Proving Temple's hypothesis for ¹A₁′, ³E₁′ and ¹E₁′ in H₇⁵⁺ (regular heptagon, R = 2 bohr)

Two electrons move in the continuum around fixed nuclei: H(1), H(2), H(3), H(4), H(5), H(6) and H(7) go round a regular heptagon of side R, where R = 2. In atomic units Ĥ = h₁ + h₂ + 1/r₁₂, with h = −∇²/2 − 1/r_H(1) − 1/r_H(2) − 1/r_H(3) − 1/r_H(4) − 1/r_H(5) − 1/r_H(6) − 1/r_H(7). Energies omit the nuclear repulsion, 7·1/2 + 7·1/3.604 + 7·1/4.494 ≈ 7.000. The point group is D7h, with H(1) at (2.30, 0, 0) and the others placed by symmetry. In each of the sectors ¹A₁′ (totally symmetric), ³E₁′ (transforming like x) and ¹E₁′, the levels are E₀ ≤ E₁ ≤ …, with each multiplet counted once. How much repulsion must a bound on E₁ keep for Temple's inequality to bound E₀?

Bounds are rounded outwards (lower ones and ρ down, upper ones up). Gaps and widths come from the printed numbers, and the gaps are rounded up.

For a normalized ψ of K symmetrized correlated Gaussians, λ = ⟨Ĥ⟩ is an upper bound and r = (Ĥ − λ)ψ is the residual. If λ < ρ ≤ E₁, then (Ĥ − E₀)(Ĥ − ρ) ≥ 0, which gives Temple's E₀ ≥ λ − ‖r‖²/(ρ − λ). Even with half its kinetic energy, h is certified to stay above −3.9. So with T the electrons' kinetic energy and any s > 0, Ĥ + c ≥ (T + s)/2 for c = 7.8 + s/2. Dividing the product by Ĥ + c discounts the residual's short wavelengths, and gives the weighted bound E₀ ≥ λ − μ(ρ + c)/(ρ − λ) for a certified μ ≥ 2⟨r|(T + s)⁻¹|r⟩. Both norms are rounded up far enough to cover the rounding of λ.

The states of h below −1.41 are counted by the eigenvalues above 1 of its Birman–Schwinger kernel. Expanding that in 980 Sturmians, with a bound on the rest, shows that eigenvalue number 15 is at most 0.956, so there are only 14: 3×a₁′ + 2×e₁′ + e₂′ + a₂″ + e₃′ + e₁″. Gaussian orbitals |i⟩ approximate those, and e₃′ more allow for correlation. Bounds on their residuals prove h ≥ Σ eᵢ|i⟩⟨i| − 1.41(1 − P), where P projects on all 16. These are the main ones used below, with their radius about the centre of charge and their e:

orbital | √⟨r²⟩ | e
1a₁′ | 2.12 | −2.8162
1e₁′ | 2.37 | −2.5887
1e₂′ | 2.60 | −2.2189
2a₁′ | 2.5 | −1.9080
1e₃′ | 2.8 | −1.7826
2e₁′ | 3.6 | −1.4761

Without repulsion a configuration has its bare energy, the sum of its e. A state with an electron outside P is only known to lie above −2.8162 − 1.41 = −4.2262, a ceiling on every bound from these orbitals. Bazley's projection restores part of the repulsion: by Cauchy–Schwarz, 1/r₁₂ is at least the operator that is (Q r₁₂ Q)⁻¹ on a set Q of configurations and 0 elsewhere, so that replacement lowers every level. A bound is set either by an eigenvalue of the matrix inside Q or by something left outside. Q starts from the lowest two configurations. Each later step adds the lowest one outside if that holds the bound down, and otherwise the one that gains most at that step. The first few give a certificate: with their bare energies D on a diagonal and a rounded matrix M ≥ Q r₁₂ Q, completing squares in D + M⁻¹ − x leaves as many negative ones as there are eigenvalues below x. That is done with the exact M⁻¹ and shown rounded, without terms under 0.0005, and rounding M and x can leave it a little below the table's row for the same configurations. The conclusions use each table's last row, and not these short certificates. Each table also shows how far below λ the two bounds on E₀ fall with that ρ, rounded up.

¹A₁′ has 3·4/2 (a₁′⊗a₁′) + 2·3/2 (e₁′⊗e₁′) + 1·2/2 (e₂′⊗e₂′) + 1·2/2 (a₂″⊗a₂″) + 2·3/2 (e₃′⊗e₃′) + 1·2/2 (e₁″⊗e₁″) = 15 configurations. With K = 64 (71 s), λ = −5.242132, ‖r‖² = 0.0285, s = 1, c = 8.3 and μ = 2.38×10⁻⁵.

added to Q | its bare energy | ρ set by | ρ | ρ − λ | Temple gap | weighted gap
nothing |  | (1e₁′)² | −5.178 | 0.064132 | 0.445 | 0.001159
(1a₁′)² | −2.8162 − 2.8162 = −5.6324 | (1e₁′)² | −5.178 | 0.064132 | 0.445 | 0.001159
(1e₁′)² | −2.5887 − 2.5887 = −5.1774 | Q's matrix | −4.767 | 0.475132 | 0.0600 | 0.000177
(1e₂′)² | −2.2189 − 2.2189 = −4.4378 | Q's matrix | −4.747 | 0.495132 | 0.0576 | 0.000171
1e₁′ 2e₁′ | −2.5887 − 1.4761 = −4.0648 | Q's matrix | −4.739 | 0.503132 | 0.0567 | 0.000169
(1e₃′)² | −1.7826 − 1.7826 = −3.5652 | Q's matrix | −4.736 | 0.506132 | 0.0564 | 0.000168
(2a₁′)² | −1.9080 − 1.9080 = −3.8160 | Q's matrix | −4.733 | 0.509132 | 0.0560 | 0.000167
all 15 |  | Q's matrix | −4.728 | 0.514132 | 0.0555 | 0.000166

Dropping the repulsion already gives ρ > λ. For the first three, with x = −4.748:

rows of M | rows of M⁻¹, to four decimals | diagonal of D + M⁻¹ − x
2.77  −0.93  −0.13 | 0.4114  0.1430  0.0517 | −0.4730
−0.93  2.98  −0.84 | 0.1430  0.4107  0.1082 | −0.0187
−0.13  −0.84  3.36 | 0.0517  0.1082  0.3267 | 0.6369

The quadratic form is about 0.637(v₃ + 0.081v₁ + 0.170v₂)² − 0.477(v₁ − 0.281v₂)² + 0.0006v₂². Outside Q nothing is below 1a₁′ 2a₁′ at −4.7242, so E₁ ≥ −4.748, against the table's −4.747.

³E₁′ has 3·2 (a₁′⊗e₁′) + 2·1 (e₁′⊗e₂′) + 1·2 (e₂′⊗e₃′) + 1·1 (a₂″⊗e₁″) + 2·1/2 (e₃′⊗e₃′) = 12 configurations. With K = 64 (68 s), λ = −5.108031, ‖r‖² = 0.0321, s = 1, c = 8.3 and μ = 4.34×10⁻⁵.

added to Q | its bare energy | ρ set by | ρ | ρ − λ | Temple gap | weighted gap
nothing |  | 1e₁′ 1e₂′ | −4.808 | 0.300031 | 0.107 | 0.000506
1a₁′ 1e₁′ | −2.8162 − 2.5887 = −5.4049 | 1e₁′ 1e₂′ | −4.808 | 0.300031 | 0.107 | 0.000506
1e₁′ 1e₂′ | −2.5887 − 2.2189 = −4.8076 | 1e₁′ 2a₁′ | −4.497 | 0.611031 | 0.0526 | 0.000271
1e₁′ 2a₁′ | −2.5887 − 1.9080 = −4.4967 | Q's matrix | −4.488 | 0.620031 | 0.0518 | 0.000267
1e₂′ 1e₃′ | −2.2189 − 1.7826 = −4.0015 | Q's matrix | −4.475 | 0.633031 | 0.0508 | 0.000263
1e₂′ 2e₁′ | −2.2189 − 1.4761 = −3.6950 | Q's matrix | −4.473 | 0.635031 | 0.0506 | 0.000262
2a₁′ 2e₁′ | −1.9080 − 1.4761 = −3.3841 | Q's matrix | −4.472 | 0.636031 | 0.0505 | 0.000262

Dropping the repulsion already gives ρ > λ. For the first three, with x = −4.489:

rows of M | rows of M⁻¹, to four decimals | diagonal of D + M⁻¹ − x
3.60  −0.62  −0.64 | 0.2961  0.0516  0.0530 | −0.6198
−0.62  3.28  0.27 | 0.0516  0.3159  −0.0158 | −0.0027
−0.64  0.27  3.31 | 0.0530  −0.0158  0.3137 | 0.3060

The quadratic form is about −0.620(v₁ − 0.083v₂ − 0.086v₃)² + 0.310(v₃ − 0.037v₂)² + 0.0012v₂². Outside Q nothing is below 1a₁′ 2e₁′ at −4.2923, so E₁ ≥ −4.489, against the table's −4.488.

¹E₁′ has 3·2 (a₁′⊗e₁′) + 2·1 (e₁′⊗e₂′) + 1·2 (e₂′⊗e₃′) + 1·1 (a₂″⊗e₁″) + 2·3/2 (e₃′⊗e₃′) = 14 configurations. With K = 64 (67 s), λ = −4.921544, ‖r‖² = 0.0454, s = 1, c = 8.3 and μ = 0.000108.

added to Q | its bare energy | ρ set by | ρ | ρ − λ | Temple gap | weighted gap
nothing |  | 1e₁′ 1e₂′ | −4.808 | 0.113544 | 0.400 | 0.003322
1a₁′ 1e₁′ | −2.8162 − 2.5887 = −5.4049 | 1e₁′ 1e₂′ | −4.808 | 0.113544 | 0.400 | 0.003322
1e₁′ 1e₂′ | −2.5887 − 2.2189 = −4.8076 | 1e₁′ 2a₁′ | −4.497 | 0.424544 | 0.107 | 0.000968
1e₁′ 2a₁′ | −2.5887 − 1.9080 = −4.4967 | Q's matrix | −4.433 | 0.488544 | 0.0930 | 0.000855
1e₂′ 1e₃′ | −2.2189 − 1.7826 = −4.0015 | Q's matrix | −4.413 | 0.508544 | 0.0893 | 0.000826
1e₂′ 2e₁′ | −2.2189 − 1.4761 = −3.6950 | Q's matrix | −4.410 | 0.511544 | 0.0888 | 0.000822
2a₁′ 2e₁′ | −1.9080 − 1.4761 = −3.3841 | Q's matrix | −4.409 | 0.512544 | 0.0886 | 0.000820
all 14 |  | Q's matrix | −4.405 | 0.516544 | 0.0879 | 0.000815

Dropping the repulsion already gives ρ > λ. For the first three, with x = −4.436:

rows of M | rows of M⁻¹, to four decimals | diagonal of D + M⁻¹ − x
2.29  −0.82  0.04 | 0.4810  0.1242  0.0106 | −0.4879
−0.82  3.21  −0.41 | 0.1242  0.3492  0.0462 | −0.0224
0.04  −0.41  2.99 | 0.0106  0.0462  0.3406 | 0.2799

The quadratic form is about −0.488(v₁ − 0.255v₂ − 0.022v₃)² + 0.280(v₃ + 0.175v₂)² + 0.0006v₂². Outside Q nothing is below 1a₁′ 2e₁′ at −4.2923, so E₁ ≥ −4.436, against the table's −4.433.

Below, E₀ is enclosed by λ and the smallest gap. Separate Ritz calculations bound E₁ from above. The width of E₀'s enclosure is given relative to the ionization energy (the ion's ground energy, from a separate trial function, less this level's upper bound: −2.816 + 5.242 = 2.426 for ¹A₁′, −2.816 + 5.108 = 2.292 for ³E₁′, −2.816 + 4.921 = 2.105 for ¹E₁′).

sector | leading configurations of E₀ → E₁ (uncertified) | E₀ | width | E₁ | E₁ − E₀
¹A₁′ | (1a₁′)² (89%) → (1e₁′)² (81%) | [−5.242298, −5.242132] | 0.0068% | [−4.728, −4.689] | [0.514, 0.554]
³E₁′ | 1a₁′ 1e₁′ (98%) → 1e₁′ 1e₂′ (97%) | [−5.108293, −5.108031] | 0.011% | [−4.472, −4.451] | [0.636, 0.658]
¹E₁′ | 1a₁′ 1e₁′ (88%) → 1e₁′ 1e₂′ (77%) | [−4.922359, −4.921544] | 0.039% | [−4.405, −4.350] | [0.516, 0.573]

The second Ritz value of ψ's Gaussians, −4.449 in ³E₁′, is above E₁ and would be a false ρ. The lowest triplet is ³E₁′, as the same methods give ³A₂′ ≥ −4.8475, ³E₂′ ≥ −4.7089, ³E₃′ ≥ −4.5558 and at least −4.4238 in every other sector.